Bounds from closed walks for the attractive Hubbard model on the dice lattice at n = 1

Spin-½ electrons move on an infinite two-dimensional lattice with sites A, B and C in each cell. Each cell's bonds, with the far end's cell offset in brackets, are A–B, B–A(1,0), C–A(1,0), B–A(0,1), C–A(0,1), C–A(1,1). Coordination numbers are 6 for A, and 3 for B and C.

  H = −Σ_bonds t T_ij + Σ_sites U d_i,

with T_ij = Σ_σ (c†_iσ c_jσ + h.c.), n_i = n_i↑ + n_i↓ and d_i = n_i↑ n_i↓. Here t = 1 and U = −1. There is n = 1 electron per site, and e is the ground-state energy per site. What do closed walks prove about e and ⟨d⟩?

Bounds are rounded outwards (lower ones down, upper ones up). Gaps come from the printed bounds, as does the percentage after “at least”, which is rounded down.

The Langer–Mattis bound. The lattice is bipartite, with A on one side and B and C on the other, so averaging over particle–hole conjugation makes every ⟨n_iσ⟩ = ½. Then b_iσ = (2n_i,−σ − 1)c_iσ has {b, b†} = 1 and ⟨{c, b†}⟩ = 0, so c and b obey Pauli's principle as two orbitals would. Since d = (c†b + b†c)/4 + n_σ/2, H is quadratic in them apart from U/4 per site, and a level ε of the hopping matrix gives the block [[ε, −0.125], [−0.125, 0]] for each spin. Filling the negative levels gives
  e ≥ −0.25 − avg √(ε² + 0.0625),
where avg is the mean over that matrix's spectrum. The Fermi sea in a staggered potential ±Δ, averaged over its sign, has ⟨d_i⟩ = ¼ + m_i², m_i being its staggered shift of ⟨n_i↑⟩. With |U|m² ≥ 2Δm − Δ²/|U|,
  e ≤ −0.25 + Δ² − avg √(ε² + Δ²).

At wave vector k the levels solve ε³ − (6 + 4 cos k₁ + 4 cos k₂ + 4 cos(k₁ − k₂))ε = 0. Let w count the walks of j steps to each site. Then Σw², averaged over the start, is M_2j = avg ε^2j.
  From A, by j:
    1: 1 on C(−1,−1), B(−1,0), C(−1,0), B(0,−1), C(0,−1), B. Σw² = 6.
    2: 6 on A; 2 on A(−1,0), A(−1,1), A(0,−1), A(0,1), A(1,−1), A(1,0). Σw² = 60.
    3: 10 on 6 sites; 4 on 6 sites; 2 on 12 sites. Σw² = 744.
    4: 60 on A; 32 on A(−1,0), A(−1,1), A(0,−1), A(0,1), A(1,−1), A(1,0); 8 on A(−2,1), A(−1,−1), A(−1,2), A(1,−2), A(1,1), A(2,−1); 4 on A(−2,0), A(−2,2), A(0,−2), A(0,2), A(2,−2), A(2,0). Σw² = 10224.
    5: 124 on 6 sites; 72 on 6 sites; 44 on 12 sites; 12 on 12 sites; 8 on 6 sites; 4 on 12 sites. Σw² = 148896.
    6: 744 on A; 480 on 6 sites; 192 on 6 sites; 120 on 6 sites; 24 on 12 sites; 8 on 6 sites. Σw² = 2250816.
  From B (and likewise C), by j:
    1: 1 on A, A(0,1), A(1,0). Σw² = 3.
    2: 3 on B; 2 on C(−1,0), C(0,−1), C; 1 on C(−1,−1), B(−1,0), B(−1,1), C(−1,1), B(0,−1), B(0,1), B(1,−1), C(1,−1), B(1,0). Σw² = 30.
    3: 10 on A, A(0,1), A(1,0); 4 on A(−1,1), A(1,−1), A(1,1); 2 on A(−1,0), A(−1,2), A(0,−1), A(0,2), A(2,−1), A(2,0). Σw² = 372.
    4: 30 on B; 24 on 3 sites; 16 on 6 sites; 14 on 3 sites; 6 on 6 sites; 4 on 6 sites; 2 on 12 sites. Σw² = 5112.
    5: 124 on 3 sites; 72 on 3 sites; 44 on 6 sites; 12 on 6 sites; 8 on 3 sites; 4 on 6 sites. Σw² = 74448.
    6: 372 on B; 320 on 3 sites; 240 on 6 sites; 212 on 3 sites; 128 on 6 sites; 96 on 6 sites; 60 on 6 sites; 56 on 6 sites; 24 on 3 sites; 16 on 6 sites; 12 on 12 sites; 8 on 3 sites; 4 on 12 sites. Σw² = 1125408.
So M_2 = (6 + 2 × 3)/3 = 4, M_4 = (60 + 2 × 30)/3 = 40, M_6 = (744 + 2 × 372)/3 = 496, M_8 = (10224 + 2 × 5112)/3 = 6816, M_10 = 99264 and M_12 = 1500544.

In x = ε², the square root has negative even derivatives and positive odd ones. So Gauss's quadrature overestimates its mean, and Radau's, with an extra node at x = 0, underestimates it.
  One Gauss node, at M_2: e ≥ −0.25 − √(4 + 0.0625) ≥ −2.2656.
  One Radau node, at M_4/M_2 = 10 with weight M_2²/M_4 = 0.4, and Δ = 0.3: −0.25 + 0.09 − (0.6) × 0.3 − (0.4)√(10 + 0.09) gives e ≤ −1.6105.
More nodes are zeros of the orthogonal polynomials P_(j+1) = εP_j − a_j P_(j−1), with a_j = 4, 6, 4, 16/3, 11/3, 127/22. Each sum is of weight × square root, and its bound is certified from unrounded values.
  Gauss, to M_6: x² − 14x + 16 = 0 at 1.25544 and 12.74456; 0.76112 × 1.14802 + 0.23888 × 3.57870 ≈ 1.72866, so e ≥ −1.9787.
  Radau, to M_8, Δ = 0.26: 3x² − 58x + 208 = 0 at 4.75636 and 14.57697; 0.46154 × 0.26000 + 0.39194 × 2.19635 + 0.14652 × 3.82682 ≈ 1.54154, so e ≤ −1.7239.
  Gauss, to M_10: 3x³ − 69x² + 362x − 176 = 0 at 0.54058, 7.03676 and 15.42266; 0.60705 × 0.77658 + 0.28482 × 2.66444 + 0.10813 × 3.93512 ≈ 1.65581, so e ≥ −1.9059.
  Radau, to M_12, Δ = 0.23: 22x³ − 633x² + 5110x − 10096 = 0 at 2.93232, 9.69046 and 16.14995; 0.40254 × 0.23000 + 0.33743 × 1.72778 + 0.18406 × 3.12144 + 0.07597 × 4.02528 ≈ 1.55592, so e ≤ −1.7530.
Walks of 16 steps give −1.8711 ≤ e ≤ −1.7621, and of 24 steps give −1.8416 ≤ e ≤ −1.7672, and of 32 steps give −1.8339 ≤ e ≤ −1.7686, in <0.1 s. By Radau's rule the lower formula is at most −1.8298.

Anderson's bound instead spreads one cell of H − μN over equivalent terms of an operator h on the sites B00 C00 A01 B01 A10 A11, numbered from 1, and takes its lowest level over all particle numbers. Sites are named by position, so B10 is site B of cell (1,0). The best weights, at μ = −0.5, round to
  h = −1.51(T_13 + T_34)/2 − 1.42(T_15 + T_46)/2 − 1.54 T_23 − 1.53(T_25 + T_26)/2 − 0.72 d_3 − 0.28(d_5 + d_6)/2 − 0.83(d_1 + d_4)/2 − 1.17 d_2 + 0.36 n_3 + 0.14(n_5 + n_6)/2 + 0.41(n_1 + n_4)/2 + 0.59 n_2.
With 0, 1, 2, … electrons the lowest levels are about 0.00, −1.92, −4.07, −4.66, −5.334, −5.29, −5.361, −5.29, −5.334, −4.67, −4.07, −1.93, 0.00. The proved minimum gives e ≥ [−5.3610 − 0.5 × 3]/3 = −2.2870.
Below, U varies, and the best bounds' gap is relative to U/2 minus the upper bound.
U | Langer–Mattis | cluster | upper bound | gap
−0.25 | −1.5882 | −2.0694 | −1.5523 | 2.5%
−0.5 | −1.6651 | −2.1404 | −1.6235 | 3.0%
−1 | −1.8339 | −2.2870 | −1.7686 | 5.1%
−2 | −2.1995 | −2.5981 | −2.0740 | 12%
−4 | −2.9901 | −3.2836 | −2.7723 | 28%
The cluster is better in no row. At large |U| the two formulas tend to U/2 − 8/|U| and U/2 − 4/|U|.

At U = −1, a BCS state (on-site pair amplitudes up to 0.27) improves the upper bound to −1.7802, so at least 17% of the gap between the two 32-step bounds lies on the upper side. Thus −1.8339 ≤ e ≤ −1.7802. The lower bound comes from walks of 32 steps, by a separate certificate that is not shown. Since e is concave in U with slope ⟨d⟩, the chord to U = 0 gives ⟨d⟩ ≥ (−1.5203 + 1.7802)/1 ≥ 0.259, and that to U = −4 gives ⟨d⟩ ≤ (−1.7802 + 2.9901)/3 ≤ 0.404. The bound −1.5203 at U = 0 is from the same Gauss rule. Uncertified, the 32-step lower bound's slope is 0.350, and the best trial state has 0.301.